# Bounds from the two-particle reduced Hamiltonian: one Si–C σ bond and one Si–O π bond of the molecule C[SiH]=O with its C–Si bond stretched to 4.35 Å

The molecule CH₄OSi (SMILES C[SiH]=O), with its C–Si bond stretched from 1.89 to 4.35 Å. Bond lengths in Å: Si–O 1.51. We keep 4 electrons in 4 atom-centred combinations of RHF/6-31G* orbitals, and freeze the other 28. They are 1 = pz(Si), 2 = pz(O), 3 = p(C→Si), 4 = sp(Si→C).

H = Σ h_pq E_pq + ½ Σ (pq|rs) (E_pq E_rs − δ_qr E_ps), where E_pq = a†_p↑ a_q↑ + a†_p↓ a_q↓. It is defined by these rounded integrals, in units of 10 millihartree, with h_pq = h_qp and (pq|rs) = (qp|rs) = (rs|pq). Any others are zero.
h11 = −106, h22 = −147, h33 = −84, h44 = −120, h12 = −10, h34 = −5
(11|11) = 38, (11|22) = 29, (11|33) = 15, (11|44) = 35, (22|22) = 78, (22|33) = 15, (22|44) = 25, (33|33) = 46, (33|44) = 18, (44|44) = 44
(12|12) = 1, (14|14) = 6
(22|12) = −1, (22|34) = −2, (44|12) = −1
(14|24) = −1

Proved bounds are rounded outwards, and the gaps between them come from the printed numbers. Means, estimates and other approximate numbers below are rounded one at a time, so a list of them can miss its exact total in the last digit, and one that shows as zero may just be small. The bounds and gains that are used to compare choices come from unrounded coefficients, so a proof with rounded ones can differ from them. Choices that are combined are tuned again together, so their gains do not simply add.

The aim is to bound the lowest energy E of 4 electrons from below, with a proof that diagonalizes only a two-particle matrix.

## A trial state

H is small enough to diagonalize numerically, so we use the ground state and its energy to choose a short trial state, allowing up to nine configurations and 36 determinants in all. For an upper bound, mix these configurations, where |02↑↓⟩ means a†_2↑ a†_2↓ a†_3↑ a†_4↓ acting on the vacuum, and so on:
φ1 = |↑↓↑↓⟩ − |↑↓↓↑⟩ − |↓↑↑↓⟩ + |↓↑↓↑⟩
φ2 = |02↑↓⟩ − |02↓↑⟩
φ3 = |0202⟩
φ4 = |↑↓02⟩ − |↓↑02⟩
φ5 = |0220⟩
φ6 = |↑↓20⟩ − |↓↑20⟩
φ7 = |20↑↓⟩ − |20↓↑⟩
φ8 = |2002⟩
φ9 = |2200⟩
The determinant |↑↓↑↓⟩ has the energy −106 − 147 − 84 − 120 + 29 + 15 + 35 + 15 + 25 + 18 = −320. By the Slater–Condon rules, the lower triangle of ⟨φi|H + 320|φj⟩ is
φ1: −8
φ2: −46, −4
φ3: 0, −18, 8
φ4: −28, 0, −24, 30
φ5: 0, −18, 0, 0, 42
φ6: −28, 0, 0, 0, −22, 70
φ7: −42, 2, 0, 0, 0, 0, 108
φ8: 0, 0, 1, −22, 0, 0, −10, 78
φ9: 0, 0, 6, 2, 0, 0, 0, 0, 44
Take ψ = 14 φ1 + 20 φ2 + 17 φ3 + 10 φ4 + 6 φ5 + 4 φ6 + 3 φ7 + 2 φ8 − 2 φ9. Then ⟨ψ|H + 320|ψ⟩ = −60984 and ⟨ψ|ψ⟩ = 2167, so E ≤ −320 − 60984/2167 ≤ −348.14.

## Putting every pair in the lowest pair state

Each of N particles belongs to N − 1 pairs, so H is the sum over all pairs of M/(N − 1), where M = h(1) + h(2) + (N − 1) v(1, 2) is Coleman's reduced Hamiltonian for two particles, and v is the repulsion. If M's lowest eigenvalue is m, then M − m is a sum of projectors on pair states, each of which contributes the square of an operator that removes a pair. There are N(N − 1)/2 pairs, so E ≥ N m/2.

Write s12 for the singlet pair state of orbitals 1 and 2, t12 for their triplets, and so on. The diagonal of M is 2 h_pp + (N − 1)(pp|pp) for s_pp, and h_pp + h_qq + (N − 1)((pp|qq) ± (pq|pq)) for s_pq and t_pq. All eigenvalues below include the off-diagonal elements too, and were bounded in exact arithmetic.

With N = 4 electrons, the diagonal is
s11 −98, s12 −163, s13 −145, s14 −103, s22 −60, s23 −186, s24 −192, s33 −30, s34 −150, s44 −108
t12 −169, t13 −145, t14 −139, t23 −186, t24 −192, t34 −150
Its lowest singlet and triplet eigenvalues are at least −202.81 and −202.2, so E ≥ −2·202.81 = −405.62.

The same can be done with the 4 holes. The completely filled state has the energy −174. Holes repel each other as electrons do, and their one-particle matrix is minus the Fock matrix of that state, h′_pq = −h_pq − Σ_r (2 (pq|rr) − (pr|rq)):
h′11 = −83, h′22 = −68, h′33 = −58, h′44 = −74, h′12 = 12, h′34 = 9

With N = 4 holes, the diagonal is
s11 −52, s12 −61, s13 −96, s14 −34, s22 98, s23 −81, s24 −67, s33 22, s34 −78, s44 −16
t12 −67, t13 −96, t14 −70, t23 −81, t24 −67, t34 −78
Its lowest singlet and triplet eigenvalues are at least −103.68 and −104.96, so E ≥ −174 − 2·104.96 = −383.92.

Holes do better, so go on with holes. The bound is still about 35.8 below the upper bound.

## Limits on how the pairs can be distributed

From now on let s12 and t12 also stand for the mean numbers of hole pairs in those states, and n1 for the mean number of holes in orbital 1. Counting pairs gives 3 n1 = 2 s11 + Σ_q (s1q + t1q), over q ≠ 1. The bound lets all 6 pairs sit in one state, which fermions can't do. None of these quantities can be negative:
- 3 − Σ s, summed over all singlet states, which is half the excess of the total spin squared over its least value.
- 1 − n_p + s_pp, 2 − n_p − n_q + 2 s_pq and 6 − 3 n_p − 3 n_q + 2 t_pq, from squaring the operators that add a pair of holes (the D condition).
- n_p − 2 s_pp, n_p + s_pq − t_pq and 3 n_p − 3 s_pq − t_pq, from squaring the operators that flip a spin in p, or move a particle from p to q without or with a spin matrix (the G condition).
Subtracting any positive multiples of them from H only lowers it, and changes only the diagonal of M and a constant. Subtracting x s_pq or x t_pq lowers that element by 3x, and subtracting x n_p lowers each element by x for each of its particles in p.

Optimizing all 45 quantities together shows that they could raise the bound to about −365.23 (computed, not proved), and we look for a short proof that comes close to that. We add a few quantities at a time, and stop when the rest would close little of the gap to the upper bound.

## Round 1

The bound so far would be reached by about these numbers of pairs, after sharing out any under 0.1 among the rest:
t13 = 4.41, t14 = 0.41, t23 = 1.18
They imply n ≈ (1.61, 0.39, 1.86, 0.14), against (1.51, 0.49, 1.20, 0.81) in ψ. By itself a quantity can help only if it is negative for these numbers, and it can be used most heavily if it is nearly zero in ψ. Each table has a selection of the quantities not yet subtracted. Of those that are clearly negative, it has up to seven that are most negative compared with their effect on M, and any with Σ s. Of those that are clearly positive, it has the one that is smallest in ψ. The last column is what each quantity would add alone, with the best multiples (computed, not proved).

| quantity | for these numbers | in ψ | gain |
| --- | --- | --- | --- |
| 3 − Σ s | 3.00 | 0.00 | 0.0 |
| 1 − n1 + s11 | −0.61 | 0.01 | 5.5 |
| 1 − n3 + s33 | −0.86 | 0.03 | 12.3 |
| 2 − n1 − n3 + 2 s13 | −1.47 | 0.20 | 0.4 |
| n1 + s13 − t13 | −2.80 | 0.60 | 0.8 |
| n3 + s13 − t13 | −2.55 | 0.29 | 0.7 |
| n4 + s14 − t14 | −0.27 | 0.21 | 1.2 |
| n2 + s23 − t23 | −0.79 | 0.20 | 0.7 |

Optimizing these together, and leaving out those that add little, leads us to subtract
11.9(1 − n1 + s11) + 19.4(1 − n3 + s33) + 1.4(n3 + s13 − t13)

This leaves the constant 31.3 to pay, and the diagonal of M becomes
s11 −63.9, s12 −49.1, s13 −70.3, s14 −22.1, s22 98, s23 −63, s24 −67, s33 −0.2, s34 −60, s44 −16
t12 −55.1, t13 −61.9, t14 −58.1, t23 −63, t24 −67, t34 −60
Its lowest singlet and triplet eigenvalues are at least −80.6 and −80.63, so E ≥ −174 − 2·80.63 − 31.3 = −366.56.

## Where the slack is

As we saw, all the quantities together give about −365.23. They only change the diagonal of M. The full D, Q and G conditions, whose squares also mix different orbitals, would give about −348.85 with the same limit on the spin (both computed, not proved).

The lower bound is at most 18.42 below the upper bound. Evaluating each nonnegative part in ψ shows where that slack lies.

| part | slack |
| --- | --- |
| 11.9(1 − n1 + s11) | 0.14 |
| 19.4(1 − n3 + s33) | 0.61 |
| 1.4(n3 + s13 − t13) | 0.40 |
| the pairs above the lowest eigenvalue of M | 17.26 |
| rounding of the total and of the rows above | 0.01 |

## Result

So −366.56 ≤ E ≤ −348.14 is proved for this Hamiltonian. The window is 18.42 wide (about 184 millihartree). Diagonalizing in floating point gives E ≈ −348.44, which isn't part of the proof.

# The same method for 4 electrons in 4 orbitals of [H₂Al···H···SiH₃]⁺ with H1 1.56 Å from Al and 2.75 Å from Si

The reacting complex [H₂Al···H···SiH₃]⁺, with H1 1.56 Å from Al and 2.75 Å from Si, in a straight line. Bond lengths in Å: Si–H8 1.46. We keep 4 electrons in 4 localized RHF/cc-pVDZ orbitals, and freeze the other 28. Filled in the mean field: 1 = σ(H1–Al), 2 = σ(Si–H8). Empty: 3 = p(Si), 4 = σ*(Si–H8).

H = Σ h_pq E_pq + ½ Σ (pq|rs) (E_pq E_rs − δ_qr E_ps), where E_pq = a†_p↑ a_q↑ + a†_p↓ a_q↓. It is defined by these rounded integrals, in units of 10 millihartree, with h_pq = h_qp and (pq|rs) = (qp|rs) = (rs|pq). Any others are zero.
h11 = −155, h22 = −173, h33 = −124, h44 = −108, h12 = −1, h13 = −2, h14 = −1, h23 = 2, h24 = 4, h34 = 10
(11|11) = 54, (11|22) = 16, (11|33) = 23, (11|44) = 17, (22|22) = 59, (22|33) = 32, (22|44) = 50, (33|33) = 37, (33|44) = 32, (44|44) = 47
(13|13) = 3, (23|23) = 2, (24|24) = 12, (34|34) = 2
(11|13) = 8, (11|14) = −1, (11|23) = −2, (11|24) = 2, (11|34) = −2, (22|12) = −1, (22|13) = −3, (22|14) = 1, (22|23) = 1, (22|24) = −8, (22|34) = −1, (33|13) = −3, (33|24) = 4, (44|13) = −3, (44|14) = 1, (44|24) = −7
(12|24) = 1, (13|14) = −1, (13|24) = −1, (23|24) = −1, (23|34) = 2, (24|34) = −1

The aim is to bound the lowest energy E of 4 electrons from below, with a proof that diagonalizes only a two-particle matrix.

## A trial state

H is small enough to diagonalize numerically, so we use the ground state and its energy to choose a short trial state, allowing up to nine configurations and 36 determinants in all. For an upper bound, mix these configurations, where |20↑↓⟩ means a†_1↑ a†_1↓ a†_3↑ a†_4↓ acting on the vacuum, and so on:
φ1 = |2200⟩
φ2 = |2002⟩
φ3 = |0220⟩
φ4 = |20↑↓⟩ − |20↓↑⟩
The determinant |2200⟩ has the energy −2·155 − 2·173 + 54 + 59 + 4·16 = −479. By the Slater–Condon rules, the lower triangle of ⟨φi|H + 479|φj⟩ is
φ1: 0
φ2: 12, 122
φ3: 3, 0, 105
φ4: −2, 14, 0, 204
Take ψ = 50 φ1 − 5 φ2 − φ3 + φ4. Then ⟨ψ|H + 479|ψ⟩ = −3281 and ⟨ψ|ψ⟩ = 2528, so E ≤ −479 − 3281/2528 ≤ −480.29.

## Putting every pair in the lowest pair state

All eigenvalues below include the off-diagonal elements too, and were bounded in exact arithmetic.

With N = 4 electrons, the diagonal is
s11 −148, s12 −280, s13 −201, s14 −212, s22 −169, s23 −195, s24 −95, s33 −137, s34 −130, s44 −75
t12 −280, t13 −219, t14 −212, t23 −207, t24 −167, t34 −142
Its lowest singlet and triplet eigenvalues are at least −283.28 and −283.24, so E ≥ −2·283.28 = −566.56.

The same can be done with the 4 holes. The completely filled state has the energy −281. Holes repel each other as electrons do, and their one-particle matrix is minus the Fock matrix of that state, h′_pq = −h_pq − Σ_r (2 (pq|rr) − (pr|rq)):
h′11 = −8, h′22 = −68, h′33 = −80, h′44 = −123, h′12 = 2, h′13 = 9, h′24 = 1, h′34 = −6

With N = 4 holes, the diagonal is
s11 146, s12 −28, s13 −10, s14 −80, s22 41, s23 −46, s24 −5, s33 −49, s34 −101, s44 −105
t12 −28, t13 −28, t14 −80, t23 −58, t24 −77, t34 −113
Its lowest singlet and triplet eigenvalues are at least −121.09 and −114.13, so E ≥ −281 − 2·121.09 = −523.18.

Holes do better, so go on with holes. The bound is still about 42.9 below the upper bound.

## Limits on how the pairs can be distributed

From now on let s12 and t12 also stand for the mean numbers of hole pairs in those states, and n1 for the mean number of holes in orbital 1. Counting pairs gives 3 n1 = 2 s11 + Σ_q (s1q + t1q), over q ≠ 1. None of these quantities can be negative:
- 3 − Σ s, summed over all singlet states, which is half the excess of the total spin squared over its least value.
- 1 − n_p + s_pp, 2 − n_p − n_q + 2 s_pq and 6 − 3 n_p − 3 n_q + 2 t_pq, from squaring the operators that add a pair of holes (the D condition).
- n_p − 2 s_pp, n_p + s_pq − t_pq and 3 n_p − 3 s_pq − t_pq, from squaring the operators that flip a spin in p, or move a particle from p to q without or with a spin matrix (the G condition).
Subtracting x s_pq or x t_pq lowers that element by 3x, and subtracting x n_p lowers each element by x for each of its particles in p.

Optimizing all 45 quantities together shows that they could raise the bound to about −495.14 (computed, not proved), and we look for a short proof that comes close to that.

## Round 1

The bound so far would be reached by about these numbers of pairs, after sharing out any under 0.1 among the rest:
s22 = 0.13, s24 = 0.22, s34 = 0.81, s44 = 4.84
They imply n ≈ (0.00, 0.16, 0.27, 3.57), against (0.00, 0.02, 2.00, 1.98) in ψ. That puts more than two holes in orbital 4. The last column is what each quantity would add alone, with the best multiples (computed, not proved).

| quantity | for these numbers | in ψ | gain |
| --- | --- | --- | --- |
| 3 − Σ s | −3.00 | 0.00 | 7.0 |
| 1 − n3 + s33 | 0.73 | 0.00 | 0.0 |
| n4 − 2 s44 | −6.11 | 0.00 | 10.0 |
| 2 − n1 − n4 + 2 s14 | −1.57 | 0.02 | 5.8 |
| 6 − 3 n1 − 3 n4 + 2 t14 | −4.71 | 0.06 | 13.6 |
| 2 − n2 − n4 + 2 s24 | −1.29 | 0.00 | 8.1 |
| 6 − 3 n2 − 3 n4 + 2 t24 | −5.19 | 0.00 | 13.8 |
| 6 − 3 n3 − 3 n4 + 2 t34 | −5.52 | 0.00 | 6.7 |

Optimizing these together, and leaving out those that add little, leads us to subtract
15.1(1 − n3 + s33) + 3.4(6 − 3 n1 − 3 n4 + 2 t14) + 4.8(6 − 3 n2 − 3 n4 + 2 t24)

This leaves the constant 64.3 to pay, and the diagonal of M becomes
s11 166.4, s12 −3.4, s13 15.3, s14 −45.2, s22 69.8, s23 −16.5, s24 34, s33 −64.1, s34 −61.3, s44 −55.8
t12 −3.4, t13 −2.7, t14 −65.6, t23 −28.5, t24 −66.8, t34 −73.3
Its lowest singlet and triplet eigenvalues are at least −75.06 and −75.07, so E ≥ −281 − 2·75.07 − 64.3 = −495.44.

## Where the slack is

As we saw, all the quantities together give about −495.14. They only change the diagonal of M. The full D, Q and G conditions, whose squares also mix different orbitals, would give about −480.49 with the same limit on the spin (both computed, not proved).

The lower bound is at most 15.15 below the upper bound.

| part | slack |
| --- | --- |
| 15.1(1 − n3 + s33) | 0.01 |
| 3.4(6 − 3 n1 − 3 n4 + 2 t14) | 0.21 |
| 4.8(6 − 3 n2 − 3 n4 + 2 t24) | 0.00 |
| the pairs above the lowest eigenvalue of M | 14.93 |

## Result

So −495.44 ≤ E ≤ −480.29 is proved for this Hamiltonian. The window is 15.15 wide (about 152 millihartree). Diagonalizing in floating point gives E ≈ −480.47, which isn't part of the proof.

# The same method for one C–H σ bond and one C–S σ bond of thiirane with its C2–H7 bond stretched to 1.85 Å

Thiirane (C₂H₄S, SMILES C1CS1, with its heavy atoms numbered from the left), with its C2–H7 bond stretched from 1.08 to 1.85 Å. Bond lengths in Å: C2–S 1.80. We keep 4 electrons in 4 localized RHF/cc-pVDZ orbitals, and freeze the other 28. Filled in the mean field: 1 = σ(C2–S), 2 = σ(C2–H7). Empty: 3 = σ*(C2–S), 4 = σ*(C2–H7).

H = Σ h_pq E_pq + ½ Σ (pq|rs) (E_pq E_rs − δ_qr E_ps), where E_pq = a†_p↑ a_q↑ + a†_p↓ a_q↓. It is defined by these rounded integrals, in units of 5 millihartree, with h_pq = h_qp and (pq|rs) = (qp|rs) = (rs|pq). Any others are zero.
h11 = −369, h22 = −311, h33 = −239, h44 = −262, h12 = −15, h13 = −36, h14 = −6, h23 = −6, h24 = −36, h34 = −7
(11|11) = 114, (11|22) = 63, (11|33) = 100, (11|44) = 68, (22|22) = 98, (22|33) = 64, (22|44) = 97, (33|33) = 98, (33|44) = 71, (44|44) = 103
(12|12) = 2, (13|13) = 25, (14|14) = 3, (23|23) = 3, (24|24) = 32, (34|34) = 4
(11|12) = 3, (11|13) = 7, (11|23) = 5, (11|24) = 20, (11|34) = 1, (22|12) = 4, (22|13) = 16, (22|14) = 4, (22|23) = −1, (22|24) = −1, (22|34) = 1, (33|12) = 2, (33|13) = 10, (33|23) = 3, (33|24) = 22, (33|34) = −1, (44|12) = 3, (44|13) = 19, (44|14) = 4, (44|23) = −1, (44|24) = 2
(12|13) = 3, (12|14) = 2, (12|23) = 2, (12|24) = 2, (12|34) = 2, (13|14) = 2, (13|23) = −1, (13|24) = 9, (13|34) = −1, (14|23) = 2, (14|34) = 3, (23|24) = 1, (23|34) = 3, (24|34) = −1

The aim is to bound the lowest energy E of 4 electrons from below, with a proof that diagonalizes only a two-particle matrix.

## A trial state

H is small enough to diagonalize numerically, so we use the ground state and its energy to choose a short trial state, allowing up to nine configurations and 36 determinants in all. For an upper bound, mix these configurations, where |2200⟩ means a†_1↑ a†_1↓ a†_2↑ a†_2↓ acting on the vacuum, and so on:
φ1 = |2200⟩
φ2 = |2002⟩
φ3 = |0220⟩
φ4 = |↑↑↓↓⟩ + |↑↓↑↓⟩ − 2|↑↓↓↑⟩ − 2|↓↑↑↓⟩ + |↓↑↓↑⟩ + |↓↓↑↑⟩
φ5 = |0022⟩
The determinant |2200⟩ has the energy −2·369 − 2·311 + 114 + 98 + 4·63 − 2·2 = −900. By the Slater–Condon rules, the lower triangle of ⟨φi|H + 900|φj⟩ is
φ1: 0
φ2: 32, 121
φ3: 25, 0, 246
φ4: −54, −42, −42, 2490
φ5: 0, 25, 32, −54, 375
Take ψ = 50 φ1 − 12 φ2 − 5 φ3 + φ4 + φ5. Then ⟨ψ|H + 900|ψ⟩ = −29461 and ⟨ψ|ψ⟩ = 2682, so E ≤ −900 − 29461/2682 ≤ −910.98.

## Putting every pair in the lowest pair state

All eigenvalues below include the off-diagonal elements too, and were bounded in exact arithmetic.

With N = 4 electrons, the diagonal is
s11 −396, s12 −485, s13 −233, s14 −418, s22 −328, s23 −349, s24 −186, s33 −184, s34 −276, s44 −215
t12 −497, t13 −383, t14 −436, t23 −367, t24 −378, t34 −300
Its lowest singlet and triplet eigenvalues are at least −500.75 and −503.47, so E ≥ −2·503.47 = −1006.94.

The same can be done with the 4 holes. The completely filled state has the energy −235. Holes repel each other as electrons do, and their one-particle matrix is minus the Fock matrix of that state, h′_pq = −h_pq − Σ_r (2 (pq|rr) − (pr|rq)):
h′11 = −177, h′22 = −198, h′33 = −297, h′44 = −274, h′12 = −3, h′13 = −46, h′14 = −5, h′23 = −2, h′24 = −44, h′34 = 7

With N = 4 holes, the diagonal is
s11 −12, s12 −180, s13 −99, s14 −238, s22 −102, s23 −294, s24 −85, s33 −300, s34 −346, s44 −239
t12 −192, t13 −249, t14 −256, t23 −312, t24 −277, t34 −370
Its lowest singlet and triplet eigenvalues are at least −366.27 and −375.46, so E ≥ −235 − 2·375.46 = −985.92.

Holes do better, so go on with holes. The bound is still about 74.9 below the upper bound.

## Limits on how the pairs can be distributed

From now on let s12 and t12 also stand for the mean numbers of hole pairs in those states, and n1 for the mean number of holes in orbital 1. Counting pairs gives 3 n1 = 2 s11 + Σ_q (s1q + t1q), over q ≠ 1. None of these quantities can be negative:
- 3 − Σ s, summed over all singlet states, which is half the excess of the total spin squared over its least value.
- 1 − n_p + s_pp, 2 − n_p − n_q + 2 s_pq and 6 − 3 n_p − 3 n_q + 2 t_pq, from squaring the operators that add a pair of holes (the D condition).
- n_p − 2 s_pp, n_p + s_pq − t_pq and 3 n_p − 3 s_pq − t_pq, from squaring the operators that flip a spin in p, or move a particle from p to q without or with a spin matrix (the G condition).
Subtracting x s_pq or x t_pq lowers that element by 3x, and subtracting x n_p lowers each element by x for each of its particles in p.

Optimizing all 45 quantities together shows that they could raise the bound to about −944.42 (computed, not proved), and we look for a short proof that comes close to that.

## Round 1

The bound so far would be reached by about these numbers of pairs, after sharing out any under 0.1 among the rest:
t23 = 0.29, t34 = 5.71
They imply n ≈ (0.00, 0.10, 2.00, 1.90), against (0.02, 0.11, 1.98, 1.89) in ψ. The last column is what each quantity would add alone, with the best multiples (computed, not proved).

| quantity | for these numbers | in ψ | gain |
| --- | --- | --- | --- |
| 3 − Σ s | 3.00 | 0.00 | 0.0 |
| 1 − n3 + s33 | −1.00 | 0.01 | 26.4 |
| 1 − n4 + s44 | −0.90 | 0.05 | 30.2 |
| 2 − n2 − n3 + 2 s23 | −0.10 | 0.02 | 0.6 |
| n2 + s23 − t23 | −0.19 | 0.00 | 1.1 |
| 2 − n3 − n4 + 2 s34 | −1.90 | 0.01 | 3.3 |
| n3 + s34 − t34 | −3.71 | 0.11 | 6.3 |
| n4 + s34 − t34 | −3.81 | 0.03 | 6.5 |

Optimizing these together, and leaving out those that add little, leads us to subtract
11.5(1 − n3 + s33) + 30.4(1 − n4 + s44)

This leaves the constant 41.9 to pay, and the diagonal of M becomes
s11 −12, s12 −180, s13 −87.5, s14 −207.6, s22 −102, s23 −282.5, s24 −54.6, s33 −311.5, s34 −304.1, s44 −269.4
t12 −192, t13 −237.5, t14 −225.6, t23 −300.5, t24 −246.6, t34 −328.1
Its lowest singlet and triplet eigenvalues are at least −336.96 and −336.98, so E ≥ −235 − 2·336.98 − 41.9 = −950.86.

## Round 2

The bound so far would be reached by about these numbers of pairs, after sharing out any under 0.1 among the rest:
s23 = 0.29, s33 = 1.25, s34 = 0.33, s44 = 0.4, t23 = 0.58, t34 = 3.15
They imply n ≈ (0.00, 0.29, 2.28, 1.43).

| quantity | for these numbers | in ψ | gain |
| --- | --- | --- | --- |
| 3 − Σ s | 0.73 | 0.00 | 0.0 |
| 2 − n1 − n3 + 2 s13 | −0.28 | 0.01 | 3.3 |
| 6 − 3 n1 − 3 n3 + 2 t13 | −0.85 | 0.00 | 4.9 |
| 6 − 3 n2 − 3 n3 + 2 t23 | −0.56 | 0.06 | 0.6 |
| 3 n2 − 3 s23 − t23 | −0.58 | 0.01 | 0.4 |
| 2 − n3 − n4 + 2 s34 | −1.05 | 0.01 | 0.4 |
| n3 + s34 − t34 | −0.54 | 0.11 | 0.1 |
| n4 + s34 − t34 | −1.39 | 0.03 | 0.7 |

Optimizing these together with the ones subtracted earlier, and leaving out those that add little, leads us to subtract, in all,
6.3(3 − Σ s) + 45.3(1 − n3 + s33) + 9.3(6 − 3 n1 − 3 n3 + 2 t13) + 4.7(n4 + s34 − t34)

This leaves the constant 120 to pay, and the diagonal of M becomes
s11 62.7, s12 −133.2, s13 21, s14 −195.9, s22 −83.1, s23 −201.9, s24 −70.8, s33 −270.6, s34 −272.7, s44 −229.5
t12 −164.1, t13 −203.7, t14 −232.8, t23 −238.8, t24 −281.7, t34 −287.4
Its lowest singlet and triplet eigenvalues are at least −294.74 and −294.73, so E ≥ −235 − 2·294.74 − 120 = −944.48.

## Where the slack is

As we saw, all the quantities together give about −944.42. They only change the diagonal of M. The full D, Q and G conditions, whose squares also mix different orbitals, would give about −911.52 with the same limit on the spin (both computed, not proved).

The lower bound is at most 33.50 below the upper bound.

| part | slack |
| --- | --- |
| 6.3(3 − Σ s) | 0.00 |
| 45.3(1 − n3 + s33) | 0.44 |
| 9.3(6 − 3 n1 − 3 n3 + 2 t13) | 0.02 |
| 4.7(n4 + s34 − t34) | 0.12 |
| the pairs above the lowest eigenvalue of M | 32.92 |

## Result

So −944.48 ≤ E ≤ −910.98 is proved for this Hamiltonian. The window is 33.50 wide (about 168 millihartree). Diagonalizing in floating point gives E ≈ −911.26, which isn't part of the proof.